He₂³⁺ at a bond length of 0.8 in a trap: a two-sided bound from Temple's inequality, and the terms that raise the lower bound

An electron moves around two fixed nuclei on the z axis: A, of charge 2, at z = −0.4, and B, of charge 2, at z = 0.4. Its distances are a from A, b from B and r from the origin. A harmonic trap of frequency 2 is centred on the origin. E is the ground-state energy. In atomic units, without the constant Coulomb energy between A and B,
  H = −∇²/2 + V, with V = −2/a − 2/b + 2r².
The task is to bound E from both sides, without a basis set. Proved bounds are rounded outwards at each step, starting from unrounded values. The window and the final percentages come from the printed energies, and a number after “at most” is rounded up.

Use the prolate spheroidal coordinates λ = 5(a + b)/4 and μ = 5(a − b)/4, and let p = λ² − μ², so that λ ≥ 1, −1 ≤ μ ≤ 1 and V = 8(−1 + λ² + μ²)/25 − 10λ/p. The lowest state is unique and has no nodes, so it is a function of λ and μ that is even in μ. With Δ = ∇²,
  |∇λ|² = 25(λ² − 1)/(4p), |∇μ|² = 25(1 − μ²)/(4p), ∇λ·∇μ = 0, Δλ = 25λ/(2p), Δμ = −25μ/(2p).

Let E₁ be the next level among states of this form, or the start of their continuum if there is none. On these states (H − E)(H − E₁) ≥ 0, as no level lies between. For a trial state with mean ⟨H⟩ < E₁ and variance σ² = ⟨H²⟩ − ⟨H⟩², that gives
  ⟨H⟩ − σ²/(E₁ − ⟨H⟩) ≤ E ≤ ⟨H⟩ (Temple's inequality).
E₁ may be replaced by a proved lower bound that is still above ⟨H⟩, but not by a variational estimate, which is too high. So first bound E₁ from below.

Share the kinetic energy between K = −κ∇²/2 − 2/a − 2/b and L = −η²∇²/2 + 2r², with κ + η² = 1.
Take K first. In every state of this symmetry ⟨1/a⟩ = ⟨1/b⟩, so both nuclei may be put at A. Dropping the condition on parity can then only lower each level. The result is hydrogen-like, with levels −8/(κn²), and among all states with this angular momentum about the axis there is one with n = 1 below those with n = 2. So its two lowest levels are at least K₀ = −8/κ and K₁ = −2/κ.
Now take L. This is an oscillator with frequencies 2η across the axis and 2η along it. So its two lowest levels are at least L₀ = 3η and L₁ = 7η.
By Weyl's inequality, E₁ is at least K₁ + L₀ and at least K₀ + L₁. Scan η from 0 to 0.95 in steps of 0.05. Some of the results, including the best, are:
  η | K₁ + L₀ | K₀ + L₁
  0 | −2.00 | −8.00
  0.3 | −1.30 | −6.70
  0.6 | −1.33 | −8.30
  0.9 | −7.83 | −35.81
  0.45 | −1.16 | −6.89
The best is η = 0.45, which proves E₁ ≥ −1.16.

So use E₁ ≥ −1.16. Now take ψ = P exp(−S). For any function g,
  H(g exp(−S)) = (Wg + ∇S·∇g − Δg/2) exp(−S), with W = V + ΔS/2 − |∇S|²/2.
The variance is the mean square of Hψ/ψ − ⟨H⟩, the deviation of the local energy. Each round shows how much of it lies in a few regions, but chooses its term by scanning a fixed list of 13 terms for P and 3 for S, with S limited to three terms in all. A constant in a denominator is tried at two values, and the better is used. Terms are ranked by the lower bound that they give. The best term, one of the next four, the one with the lowest ⟨H⟩ and a few drawn at random are shortlisted and optimized more thoroughly, and the best of them is kept. A large variational calculation, which is no part of the proof, is done first to set the regions and the constants, to measure gains and to judge when to stop.
The tables below are only computed. Those of the shortlists use unrounded values, and leave out near-ties with the best. For each state that is kept, P is optimized again after S is rounded, and ⟨H⟩ and σ² are enclosed by quadrature with rigorous error bounds.

Start with S = 1.34λ and P = 1. The local energy is
  W = −5.61125(λ² − 1)/p + 0.32(−1 + λ² + μ²) − 1.625λ/p,
so its mean and variance follow from those of its terms, which are shown rounded:
  term | mean | covariances with the terms so far
  (λ² − 1)/p | 0.60585 | 0.067881
  −1 + λ² + μ² | 2.3554 | 0.44567, 5.9991
  λ/p | 0.81184 | −0.05119, −0.5222, 0.22702
Then ⟨H⟩ ≈ −3.9651 and σ² ≤ 1.37. Temple's correction is at most 1.37/2.80 ≤ 0.490, which proves −4.456 ≤ E ≤ −3.965.

Round 1. Of four regions, which may overlap, those with the most variance are:
  region | probability | share of σ² | mean deviation there
  min(a, b) < 0.2 | 8% | 41% | −1.4
  λ < 1.08 | 9% | 32% | 1.2
  λ > 2.41 | 10% | 12% | 0.8
With S = αλ, some shortlisted terms for P have these values of ∇S·∇g − Δg/2:
  g = 1/λ²: (75/λ⁴ + 50α/λ³ − 25/λ² − 50α/λ)/(4p)
  g = μ²: 25(3μ² − 1)/(4p)
With all the parameters optimized again for each shortlisted term:
  term | its coefficient | ⟨H⟩ | σ² | lower bound
  1/(3 + λ + μ) + 1/(3 + λ − μ) in P | −4.3 | −4.0088 | 0.508 | −4.187
  1/λ² in P | −0.045 | −3.9721 | 1.32 | −4.440
  μ⁴ in S | −0.10 | −3.9834 | 0.736 | −4.244
  μ² in P | 0.21 | −3.9960 | 0.459 | −4.158
Keep μ² in P, although 1/(3 + λ + μ) + 1/(3 + λ − μ) in P gives a lower ⟨H⟩. Rounded, S = 1.3λ and P = 1 + 0.2μ².
Then ⟨H⟩ ≈ −4.0014 and σ² ≤ 0.451. Temple's correction is at most 0.451/2.84 ≤ 0.159, which proves −4.161 ≤ E ≤ −4.001.

Round 2. Of four regions, which may overlap, those with the most variance are:
  region | probability | share of σ² | mean deviation there
  min(a, b) < 0.2 | 9% | 13% | 0.12
  λ < 1.08 | 8% | 15% | 0.86
  λ > 2.41 | 11% | 57% | 1.1
With S = αλ, some shortlisted terms for P have these values of ∇S·∇g − Δg/2:
  g = μ²/λ: (−25/λ + 25μ²/λ³ + 25αμ²/λ² + 75μ²/λ − 25αμ²)/(4p)
  g = λ²: (25 − 50αλ − 75λ² + 50αλ³)/(4p)
With all the parameters optimized again for each shortlisted term:
  term | its coefficient | ⟨H⟩ | σ² | lower bound
  μ²/λ in P | −0.20 | −4.006997 | 0.358 | −4.1327
  λ² in S | 0.10 | −4.041366 | 0.00748 | −4.04396
  λ² in P | 1.1 | −4.032223 | 0.122 | −4.0747
Keep λ² in S. Rounded, S = 0.97λ + 0.103λ² and P = 1 + 0.25μ².
Then ⟨H⟩ ≈ −4.041351 and σ² ≤ 0.00757. Temple's correction is at most 0.00757/2.88 ≤ 0.00263, which proves −4.04399 ≤ E ≤ −4.04135.

Round 3. Of four regions, which may overlap, those with the most variance are:
  region | probability | share of σ² | mean deviation there
  min(a, b) < 0.2 | 9% | 49% | 0.09
  λ < 1.08 | 8% | 37% | 0.01
  μ² < 0.006 | 8% | 10% | −0.087
With S = αλ + βλ², some shortlisted terms for P have these values of ∇S·∇g − Δg/2:
  g = 1/λ²: (75/λ⁴ + 50α/λ³ − 25/λ² + 100β/λ² − 50α/λ − 100β)/(4p)
  g = λ²: (25(1 − 3λ²) + 50α(λ³ − λ) + 100β(λ⁴ − λ²))/(4p)
  g = μ⁴: 25(5μ⁴ − 3μ²)/(2p)
With all the parameters optimized again for each shortlisted term:
  term | its coefficient | ⟨H⟩ | σ² | lower bound
  1/λ² in P | 0.0087 | −4.0413901 | 0.00717 | −4.04388
  λ² in P | 0.022 | −4.0413978 | 0.00707 | −4.04385
  μ⁴ in P | 0.022 | −4.0415337 | 4.23×10⁻⁴ | −4.041681
  μ² in S | −0.13 | −4.0415338 | 4.15×10⁻⁴ | −4.041678
Keep μ² in S. Rounded, S = 0.966λ + 0.1035λ² − 0.13μ² and P = 1 + 0.091μ².
Then ⟨H⟩ ≈ −4.0415341 and σ² ≤ 4.18×10⁻⁴. Temple's correction is at most 4.18×10⁻⁴/2.88 ≤ 1.46×10⁻⁴, which proves −4.041681 ≤ E ≤ −4.041534.

Round 4. Of four regions, which may overlap, those with the most variance are:
  region | probability | share of σ² | mean deviation there
  min(a, b) < 0.2 | 9% | 6% | 0.001
  λ > 2.41 | 9% | 73% | −0.001
  μ² < 0.006 | 8% | 6% | 0.001
With S = αλ + βλ² + γμ², some shortlisted terms for P have these values of ∇S·∇g − Δg/2:
  g = μ⁴: (50(5μ⁴ − 3μ²) + 200γ(μ⁴ − μ⁶))/(4p)
  g = 1/(1 + λ): (25α(1 − λ²)/(1 + λ)² + 50β(λ − λ³)/(1 + λ)² + 25λ/(1 + λ)² + 25(1 − λ²)/(1 + λ)³)/(4p)
  g = λμ²: (25λ(2μ² − 1) + 100γλ(μ² − μ⁴) + 25αμ²(λ² − 1) + 50βλμ²(λ² − 1))/(4p)
  g = λ³: (75(λ − 2λ³) + 75α(λ⁴ − λ²) + 150β(λ⁵ − λ³))/(4p)
  g = λ: (25α(λ² − 1) + 50β(λ³ − λ) − 25λ)/(4p)
With all the parameters optimized again for each shortlisted term:
  term | its coefficient | ⟨H⟩ | σ² | lower bound
  μ⁴ in P | no gain (meaning under about 1% of what is left to gain)
  1/(1 + λ) in P | 0.15 | −4.04155565 | 1.56×10⁻⁴ | −4.0416099
  λμ² in P | no gain
  λ³ in P | −0.0020 | −4.04156324 | 2.89×10⁻⁵ | −4.0415733
  λ in P | −0.13 | −4.04155668 | 3.34×10⁻⁴ | −4.041673
Keep λ³ in P. Rounded, S = 0.985λ + 0.0924λ² − 0.124μ² and P = 1 + 0.097μ² − 0.002λ³.
Then ⟨H⟩ ≈ −4.04156330 and σ² ≤ 2.91×10⁻⁵. Temple's correction is at most 2.91×10⁻⁵/2.88 ≤ 1.02×10⁻⁵, which proves −4.0415735 ≤ E ≤ −4.0415632.
The last table's best bound is within the search's tolerance of the large calculation's E, so stop here.

The window is 1.0×10⁻⁵ wide. The large variational calculation gives E ≈ −4.0415655 and E₁ ≤ 2.47 (computed). So 78% of the window lies below E, and a better bound on E₁ could cut Temple's correction by at most 56%.